A lower bound worked in full for FPB with P–F at 2.8 Å, (3e, 3o)

The model geometry is Cs, with these bond lengths in Å: B–P 1.80; P–F 1.64. Angle: F–P–B 100°. From there P–F is set to 2.8 Å, the pieces moving rigidly. H is the Coulomb Hamiltonian of 3 electrons in the 3 natural orbitals of a ²A′ CASSCF/cc-pVDZ solution, with 13 inner orbitals (10 a′, 3 a″) kept full.

Orbitals (Cs labels; main atomic weights):
1 (a′): σ(P–F); F 2p 56%, P 3p 34%
2 (a′): on B; B 2p 58%, B 2s 33%
3 (a′): σ*(P–F); F 2p 43%, P 3p 42%

With E_pq = Σ_σ a†_pσ a_qσ, and leaving out the constant energy of the nuclei and inner orbitals, H = Σ h_pq E_pq + ½ Σ (pq|rs)(E_pq E_rs − δ_qr E_ps). The integrals below, rounded to whole millihartrees (mEh), define this finite model, whose lower bounds say nothing about the continuum. Those not related to them by permutation symmetry are zero.
h₁₁ = −1051, h₂₂ = −853, h₃₃ = −947, h₁₂ = −7, h₁₃ = −158, h₂₃ = −2
(11|11) = 449, (22|22) = 501, (33|33) = 420, (11|22) = 195, (11|33) = 429, (22|33) = 215
(12|12) = 4, (13|13) = 229, (23|23) = 6
(11|12) = 1, (11|13) = 161, (11|23) = 5, (12|13) = 5, (12|22) = 8, (12|23) = −5, (13|22) = −65, (13|23) = 1, (13|33) = 126, (22|23) = −11, (23|33) = 5

Enclose its lowest doublet energy E by a trial state and a certificate short enough to check.

Energy bounds are rounded outwards (lower ones down, upper ones up), and floors on eigenvalues and the certificate's constant are rounded down. Gaps come from the printed energies.

The determinant Φ with occupations |210⟩ has E₀ = 2h₁₁ + h₂₂ + (11|11) + 2(11|22) − (12|12) = −2120. These orthogonal functions have its spin:
E₃₁²Φ/2, with coupling to Φ (13|13) = 229, lies −2h₁₁ + 2h₃₃ − (11|11) + (33|33) − 2(11|22) + 2(22|33) + (12|12) − (23|23) = 217 above it
On Φ and these, H − E₀ has the lower triangle [0; 229, 217]. The coefficients 1, −0.63 give E ≤ −2120 − 202.4127/1.3969 ≤ −2264.90. Full CI, which is numerically exact, gives E ≤ −2267.380, so the correlation energy E₀ − E is 147.380 mEh.

On 3 electrons, H is a sum over pairs of K = (h + h′)/2 + v, where h and h′ act on the pair's two electrons and v is their repulsion. A doublet has on average 1.5 singlet and 1.5 triplet pairs. Each costs at least K's lowest eigenvalue for its spin (the D condition). The normalized pair 11 has 2×(−1051)/2 + 449 = −602.0, and 12 has (−1051 − 853)/2 + 195 ± 4. Here are K's blocks, as rounded lower triangles, each with a floor on its eigenvalues that was proved by exact elimination.
Singlet 11, 12, 13, 22, 23, 33: [−602.0; −3.5, −753.0; 116.0, 9.0, −341.0; 4.0, 6.4, −7.1, −352.0; 7.1, −149.0, −2.5, −17.0, −679.0; 229.0, 1.4, 66.5, 6.0, 5.7, −527.0] ≥ −869.8
Triplet 12, 13, 23: [−761.0; −1.0, −799.0; 139.0, −4.5, −691.0] ≥ −869.4
So E ≥ −1.5×869.8 − 1.5×869.4 = −2608.8, a gap of 232% of the correlation energy.

Holes give the Q condition. The full shell has the Fock elements F₁₁ = −1051 + 449 + 2×195 − 4 + 2×429 − 229 = 413, F₂₂ = −853 + 501 + 2×195 − 4 + 2×215 − 6 = 458, F₃₃ = −947 + 420 + 2×429 − 229 + 2×215 − 6 = 526, F₁₂ = 1, F₁₃ = 4 and F₂₃ = −3, and the energy tr(h + F) = −1454. Its 3 holes have −F for h and the same repulsion, and form 1.5 singlet and 1.5 triplet pairs.
Singlet 11, 12, 13, 22, 23, 33: [36.0; 0.7, −236.5; 224.9, 11.5, 188.5; 4.0, 10.6, −7.1, 43.0; 7.1, −72.0, 0.5, −13.4, −271.0; 229.0, 1.4, 175.4, 6.0, 9.2, −106.0] ≥ −328.2
Triplet 12, 13, 23: [−244.5; 1.5, −269.5; 62.0, −1.5, −283.0] ≥ −328.8
So E ≥ −1454 − 1.5×328.2 − 1.5×328.8 = −2439.5, a gap of 117%.

Subtracting squares first does better. Let γ_pq = ⟨E_pq⟩ and Γ_pq,rs = Σ_στ ⟨a†_pσ a†_qτ a_sτ a_rσ⟩ = Γ_qp,sr = Γ_rs,pq in a real state, so that ⟨H⟩ = Σ h_pq γ_pq + ½ Σ (pr|qs) Γ_pq,rs. ‖B‖² is ⟨B†B⟩ summed over any spin components, and P†_pq = a†_p↑a†_q↓ + a†_q↑a†_p↓ (one term if p = q).
s₁ = ‖P†₁₁ + 0.76P†₁₃ + 0.63P†₃₃ + 0.02P†₁₂‖² = 2.5529 − 1.578γ₁₁ − 0.0004γ₂₂ − 0.9745γ₃₃ − 0.04γ₁₂ − 2.4776γ₁₃ − 0.0304γ₂₃ + 0.5Γ₁₁,₁₁ + 0.0004Γ₁₂,₁₂ + 0.0004Γ₁₂,₂₁ + 0.5776Γ₁₃,₁₃ + 0.5776Γ₁₃,₃₁ + 0.19845Γ₃₃,₃₃ + 0.04Γ₁₁,₁₂ + 1.52Γ₁₁,₁₃ + 0.63Γ₁₁,₃₃ + 0.0304Γ₁₂,₁₃ + 0.0304Γ₁₂,₃₁ + 0.0252Γ₁₂,₃₃ + 0.9576Γ₁₃,₃₃
s₂ = ‖P†₂₂ + 0.04P†₁₂‖² = 1.0032 − 0.0016γ₁₁ − 1.0016γ₂₂ − 0.08γ₁₂ + 0.0016Γ₁₂,₁₂ + 0.0016Γ₁₂,₂₁ + 0.5Γ₂₂,₂₂ + 0.08Γ₁₂,₂₂
s₃ = ‖P†₁₃ − 0.54P†₁₁ − 0.35P†₃₃ + 0.04P†₁₂‖² = 2.4173 − 1.2932γ₁₁ − 0.0016γ₂₂ − 1.1225γ₃₃ + 0.0432γ₁₂ + 1.78γ₁₃ − 0.08γ₂₃ + 0.1458Γ₁₁,₁₁ + 0.0016Γ₁₂,₁₂ + 0.0016Γ₁₂,₂₁ + Γ₁₃,₁₃ + Γ₁₃,₃₁ + 0.06125Γ₃₃,₃₃ − 0.0432Γ₁₁,₁₂ − 1.08Γ₁₁,₁₃ + 0.189Γ₁₁,₃₃ + 0.08Γ₁₂,₁₃ + 0.08Γ₁₂,₃₁ − 0.028Γ₁₂,₃₃ − 0.7Γ₁₃,₃₃

In ⟨H⟩ − 229.7s₁ − 120.5s₂ − 7.4s₃, these coefficients change:
constant: −2.5529×229.7 − 1.0032×120.5 − 2.4173×7.4 ≥ −725.18
γ₁₁: −1051 + 1.578×229.7 + 0.0016×120.5 + 1.2932×7.4 ≈ −678.77
γ₂₂: −853 + 0.0004×229.7 + 1.0016×120.5 + 0.0016×7.4 ≈ −732.2
γ₃₃: −947 + 0.9745×229.7 + 1.1225×7.4 ≈ −714.85
γ₁₂: −14 + 0.04×229.7 + 0.08×120.5 − 0.0432×7.4 ≈ 4.51
γ₁₃: −316 + 2.4776×229.7 − 1.78×7.4 ≈ 239.93
γ₂₃: −4 + 0.0304×229.7 + 0.08×7.4 ≈ 3.57
Γ₁₁,₁₁: 224.5 − 0.5×229.7 − 0.1458×7.4 ≈ 108.57
Γ₁₂,₁₂: 195 − 0.0004×229.7 − 0.0016×120.5 − 0.0016×7.4 ≈ 194.7
Γ₁₂,₂₁: 4 − 0.0004×229.7 − 0.0016×120.5 − 0.0016×7.4 ≈ 3.7
Γ₁₃,₁₃: 429 − 0.5776×229.7 − 7.4 ≈ 288.93
Γ₁₃,₃₁: 229 − 0.5776×229.7 − 7.4 ≈ 88.93
Γ₂₂,₂₂: 250.5 − 0.5×120.5 = 190.25
Γ₃₃,₃₃: 210 − 0.19845×229.7 − 0.06125×7.4 ≈ 163.96
Γ₁₁,₁₂: 2 − 0.04×229.7 + 0.0432×7.4 ≈ −6.87
Γ₁₁,₁₃: 322 − 1.52×229.7 + 1.08×7.4 ≈ −19.15
Γ₁₁,₃₃: 229 − 0.63×229.7 − 0.189×7.4 ≈ 82.89
Γ₁₂,₁₃: 10 − 0.0304×229.7 − 0.08×7.4 ≈ 2.43
Γ₁₂,₂₂: 16 − 0.08×120.5 = 6.36
Γ₁₂,₃₁: 10 − 0.0304×229.7 − 0.08×7.4 ≈ 2.43
Γ₁₂,₃₃: 2 − 0.0252×229.7 + 0.028×7.4 ≈ −3.58
Γ₁₃,₃₃: 252 − 0.9576×229.7 + 0.7×7.4 ≈ 37.22
Sharing each, unrounded, among its equal moments gives new integrals, and a new K.
Singlet 11, 12, 13, 22, 23, 33: [−461.63; −3.26, −507.08; 71.29, 3.32, −318.96; 4.00, 6.09, −7.07, −351.70; 7.07, −10.02, 2.13, −14.29, −502.53; 82.89, −2.53, 111.15, 6.00, 8.33, −386.93] ≥ −515.48
Triplet 12, 13, 23: [−514.49; 0.89, −496.81; 0.02, 0.13, −514.53] ≥ −514.55
So E ≥ −725.18 − 1.5×515.48 − 1.5×514.55 ≥ −2270.23, a gap of 1.9%, and with the short trial state −2270.23 ≤ E ≤ −2264.90.

What each square buys, with the weights optimized afresh each time:
square | E ≥ with those up to it | E ≥ with all but it
s₁ | −2323.8 | −2541
s₂ | −2271.4 | −2323.8
s₃ | −2270.2 | −2271.4

A semidefinite program over all squares of aa, a†a† and a†a (DQG) certifies −2269.266 (a gap of 1.3%, in 0.02 s). Adding T1 and T2′, the sums of two squares of cubic operators whose three-electron terms cancel, gives −2267.381 (exact but for rounding).